The monomer–dimer gas on a two-dimensional net with coordination 6 and 8

The infinite net has sites A, B and C in each cell (r₁,r₂). The bonds are A–A(0,1), A–B, A–C, A–C(0,−1), A–C(1,−1), B–B(0,1), B–C, B–C(−1,0), B–C(0,−1), C–C(0,1) and their translates, where a bare letter means cell 0. Dimers cover bonds, no two sharing a site, with activity z = 1. Bound the pressure p = lim (ln Z)/N per site.

Bounds are rounded outwards (lower ones down, upper ones up). Gaps and percentages come from the printed numbers.

By Heilmann–Lieb the matching polynomial's roots are real, with squares x ≤ 4(8 − 1) = 28. So p is the mean of g(x) = ½ ln(1 + x), whose derivatives alternate in sign. By Godsil, ⟨xᵏ⟩ counts closed walks of length 2k on the tree of self-avoiding paths.

From A or B, the paths of 1, 2, … steps number 6, 36, 200, 1048, 5442, and the closed walks of 2, 4, … steps 6, 6² + 3×5 + 3×7 = 72, 6³ + 2×6×36 + 3×5² + 3×7² + 200 = 1070, then 17586 and 306042.
From C, the paths of 1, 2, … steps number 8, 44, 232, 1224, 6316, and the closed walks of 2, 4, … steps 8, 8² + 6×5 + 2×7 = 108, 8³ + 2×8×44 + 6×5² + 2×7² + 232 = 1696, then 28696 and 507856.
With six rings of 3 bonds per cell, the mean first departs from that on the tree of all non-reversing paths at k = 3: 3872/3 − 6×6/3 = 3836/3.

For k = 0, 1, …, the moments mₖ = ⟨xᵏ⟩ begin 1, 20/3, 84, 3836/3, 63868/3, 1119940/3, 6770264, 125715564. The means of (28 − x)xᵏ begin 64/3, 308/3, 3220/3, 43540/3, 222788, 11047528/3.

A Gauss, Radau or Lobatto rule replaces the spectrum by a few weighted nodes with the same moments up to order K, fixing none, one or both ends of x's range as nodes. The others are the roots of a polynomial that is orthogonal under the weight which vanishes at those ends. The rule integrates a Hermite interpolant of g, whose remainder has one sign, so rules with a node at 0 give lower bounds and the others upper bounds.
K = 1: Lobatto gives (16/21) g(0) + (5/21) g(28), so p ≥ 0.400.
   Gauss gives g(20/3), so p ≤ 1.019.
K = 2: Radau gives (89/189) g(0) + (100/189) g(63/5), so p ≥ 0.690.
   Radau gives 0.9200 g(77/16) + (89/1113) g(28) ≈ 0.810 + 0.135, so p ≤ 0.945.
K = 3: Lobatto gives (331/805) g(0) + 0.5597 g(115/11) + (118/4053) g(28) ≈ 0 + 0.682 + 0.049, so p ≥ 0.731.
   Gauss, from the roots of 89x² − 1617x + 3304, gives 0.6794 g(2.346) + 0.3206 g(15.82) ≈ 0.4103 + 0.4525, so p ≤ 0.863.
K = 4: Radau, from the roots of 59x² − 1387x + 6160, gives (701/2310) g(0) + 0.47913 g(5.9443) + 0.2174 g(17.56) ≈ 0 + 0.4643 + 0.3175, so p ≥ 0.781.
   Radau, from the roots of 993x² − 16025x + 27160, gives 0.62586 g(1.924) + 0.36367 g(14.21) + 0.010473 g(28) ≈ 0.336 + 0.495 + 0.018, so p ≤ 0.849.
K = 5: Lobatto, from the roots of 13580x² − 293113x + 1144645, gives 0.2778 g(0) + 0.4643 g(5.119) + 0.2542 g(16.46) + 0.003724 g(28) ≈ 0 + 0.4205 + 0.3635 + 0.0063, so p ≥ 0.790.
   Gauss, from the roots of 39256x³ − 1134281x² + 7940009x − 7849128, gives 0.4976 g(1.179) + 0.3443 g(9.119) + 0.1581 g(18.60) ≈ 0.1938 + 0.3984 + 0.2352, so p ≤ 0.828.

Gaps are relative to the last row's midpoint, p ≈ 0.812, and K = 9 is skipped.
K | p ≥ | p ≤ | gap/p
6 | 0.802 | 0.824 | 2.7%
7 | 0.805 | 0.818 | 1.6%
8 | 0.8090 | 0.8159 | 0.85%
10 | 0.8109 | 0.8134 | 0.31%
These rules and 10 exact moments took 2 s. The Mayer series begins 10/3 − 21 + 1918/9 − 15967/6 ≈ −2466, with growing terms. At K = 8, knowing only x ≤ 56 gives p ≤ 0.8166, and having no ceiling p ≤ 0.8171, which multiply the gap by 1.1 and 1.2.

The covered share of the sites is ρ = ⟨zx/(1 + zx)⟩. Its derivatives in x alternate too, and the rules without the top node are Padé approximants. These are the first few.
ρ ≤ 20z/(3 + 20z) ≤ 0.8696
ρ ≥ 100z/(15 + 189z) ≥ 0.4901
ρ ≤ (1780z + 9912z²)/(267 + 4851z + 9912z²) ≤ 0.7780
ρ ≥ (1180z + 12872z²)/(177 + 4161z + 18480z²) ≥ 0.6158
ρ ≤ (785120z + 12793108z² + 23547384z³)/(117768 + 3402843z + 23820027z² + 23547384z³) ≤ 0.7296
K = 10 gives 0.683 ≤ ρ ≤ 0.695. The Bethe approximation, which ignores rings, gives p ≈ 0.8140, and that lies 0.074% of p above the upper bound.